Ground-state bootstrap of an anharmonic well in a magnetic field

A spinless particle of unit mass and charge moves in ℝ², with ħ = 1, in a uniform field B = 2 across the plane. H = ½(p − A)² + V, with A = ½B(−y, x) and
  V = 0.5x² + 0.5x⁴ − y² + y⁴ + 0.25xy².
Bound the ground energy E₀ on both sides.

Bounds, including those on V and trial energies, are rounded outwards (lower ones down, upper ones up). Widths, growth factors and percentages come from the printed numbers, and keep two significant digits.

Expanded,
  H = 0.5p_x² + 0.5p_y² − xp_y + yp_x + 0.5x⁴ + y⁴ + 0.25xy² + x² − 0.5y².
Means are averaged over the symmetry y → −y with complex conjugation. The equations of motion are
  i[H, x] = p_x + y
  i[H, y] = p_y − x
  i[H, p_x] = p_y − 2x³ − 0.25y² − 2x
  i[H, p_y] = −p_x − 4y³ − 0.5xy + y
and stationarity gives
  O = y: ⟨p_y⟩ − ⟨x⟩ = 0
  O = p_x: ⟨p_y⟩ − 2⟨x³⟩ − 0.25⟨y²⟩ − 2⟨x⟩ = 0
  O = xy: ⟨xp_y⟩ + ⟨yp_x⟩ − ⟨x²⟩ + ⟨y²⟩ = 0
  O = xp_x: ⟨p_x²⟩ + ⟨xp_y⟩ + ⟨yp_x⟩ − 2⟨x⁴⟩ − 0.25⟨xy²⟩ − 2⟨x²⟩ = 0
  O = yp_y: ⟨p_y²⟩ − ⟨xp_y⟩ − ⟨yp_x⟩ − 4⟨y⁴⟩ − 0.5⟨xy²⟩ + ⟨y²⟩ = 0
No operator lowers the ground energy, so ⟨O†[H, O]⟩ ≥ 0:
  O = x − iy: −⟨xp_y⟩ + ⟨yp_x⟩ + ⟨x²⟩ + ⟨y²⟩ + 1 ≥ 0
  O = p_x + ip_y: −⟨p_x²⟩ − ⟨p_y²⟩ + 2⟨x³p_y⟩ − 4⟨y³p_x⟩ − 0.5⟨xyp_x⟩ + 0.25⟨y²p_y⟩ + 2⟨xp_y⟩ + ⟨yp_x⟩ + 3⟨x²⟩ + 6⟨y²⟩ + 0.25⟨x⟩ + 0.5 ≥ 0
  O = p_x − ip_y: ⟨p_x²⟩ + ⟨p_y²⟩ − 2⟨x³p_y⟩ + 4⟨y³p_x⟩ + 0.5⟨xyp_x⟩ − 0.25⟨y²p_y⟩ − 2⟨xp_y⟩ − ⟨yp_x⟩ + 3⟨x²⟩ + 6⟨y²⟩ + 0.25⟨x⟩ + 0.5 ≥ 0
  O = p_x − ix: −⟨p_x²⟩ + ⟨xp_y⟩ − ⟨yp_x⟩ − 2⟨x⁴⟩ − 0.25⟨xy²⟩ + ⟨x²⟩ + 1.5 ≥ 0
  O = p_y − iy: −⟨p_y²⟩ + ⟨xp_y⟩ − ⟨yp_x⟩ − 4⟨y⁴⟩ − 0.5⟨xy²⟩ + 7⟨y²⟩ + 0.25⟨x⟩ ≥ 0
Products of x and p are Weyl-ordered.

The lowest Landau level and V ≥ −0.258, which a sum of squares proves, give E₀ ≥ 0.742. With mixed moments, H equals 0.94 + v†Gv, where the positive pivots of G's Gaussian elimination show that it is a sum of squares:
  v = (p_y, ip_x, y², x², iy, x, 1), G = [0.5, −0.369, 0, 0, −0.561, −0.5, 0; −0.369, 0.5, 0.067, −0.03, 0.5, 0.784, −0.008; 0, 0.067, 1, 0, 0.025, 0.125, −0.585; 0, −0.03, 0, 0.5, −0.011, 0, −0.138; −0.561, 0.5, 0.025, −0.011, 0.67, 0.718, −0.003; −0.5, 0.784, 0.125, 0, 0.718, 1.276, −0.03; 0, −0.008, −0.585, −0.138, −0.003, −0.03, 0.405], pivots ≈ 0.50, 0.23, 0.98, 0.50, 0.0081, 0.014, 0.022
So E₀ ≥ 0.94.

By themselves, squares O†O with O above weight 2 add nothing, since their leading terms can't cancel. They count in the rows that impose both ⟨O†O⟩ ≥ 0 and ⟨O†[H, O]⟩ ≥ 0. The weights are 1 for x and y and 2 for each momentum. The table has the least and greatest ⟨H⟩ that the constraints allow, for all O up to a weight, from exactly checked semidefinite duals. The width between them is relative to E₀ − min V ≈ 1.60.

constraints | free moments | lower | upper | width | seconds
squares only | 16 | 0.97 | none | — | 0.02
both, weight 2 | 13 | 0.97 | 1.75 | 0.49 | 0.03
both, weight 3 | 27 | 1.3386 | 1.420 | 0.051 | 0.09
both, weight 4 | 43 | 1.345096 | 1.3471 | 0.0013 | 0.5
both, weight 5 | 70 | 1.34514446 | 1.3451484 | 2.5×10⁻⁶ | 3
both, weight 6 | 99 | 1.34514475 | 1.34514478 | 1.9×10⁻⁸ | 10

A trial state with 46 oscillator states a mode gives E₀ ≤ 1.34514477. With constraints left out at weight 4, each bound's distance from the opposite end of the best interval, [1.34514475, 1.34514477], grows by the factor in brackets:

restriction | lower | upper
momenta appear in no product | 1.324 (×430) | 1.74 (×200)
no product of two momenta | 1.34463 (×11) | 1.3478 (×1.4)
no O above weight 2 mixes variables | 1.3429 (×46) | 1.359 (×7.1)
⟨O†[H, O]⟩ ≥ 0 only to weight 3, stationarity kept | 1.3386 (×130) | 1.420 (×38)
⟨O†O⟩ only to weight 3 | 1.3411 (×83) | 1.379 (×17)

With ⟨H⟩ at most the trial state's energy, the constraints bound other means, beside uncertified values.

mean of | certified at weight 4 | an optimum with squares only
L = xp_y − yp_x | [0.01984, 0.02031] | 0.12
x² + y² | [0.60446, 0.60498] | 0.86
x | [−0.03565, −0.03554] | −0.056
x² − y² | [−0.08524, −0.08462] | −0.32
(x² + y²)² | [0.68118, 0.68197] | 0.75

The trial states (x + iy)ᵐ exp(−(x² + y²)/4v) have energies
  m = 0: 0.25/v + 0.5v + 4.5v² ≤ 1.386 at v = 0.29
  m = 1: 0.5/v − 1 + v + 13.5v² ≤ 2.094 at v = 0.25
At B = 0, weight 4 and a trial state put the ground energy in [1.031512, 1.031566], so the diamagnetic shift is in [0.3135787, 0.3136328]. Keeping the zero-field state adds B²⟨x² + y²⟩/8 ≈ 0.3459, which is 10% above the shift's upper bound. In other fields, at weight 4:

B | E₀ | ⟨xp_y − yp_x⟩
1 | [1.1142, 1.1170] | [0.0078, 0.0100]
3 | [1.6841, 1.6856] | [0.0347, 0.0385]
4 | [2.0905, 2.0921] | [0.0598, 0.0664]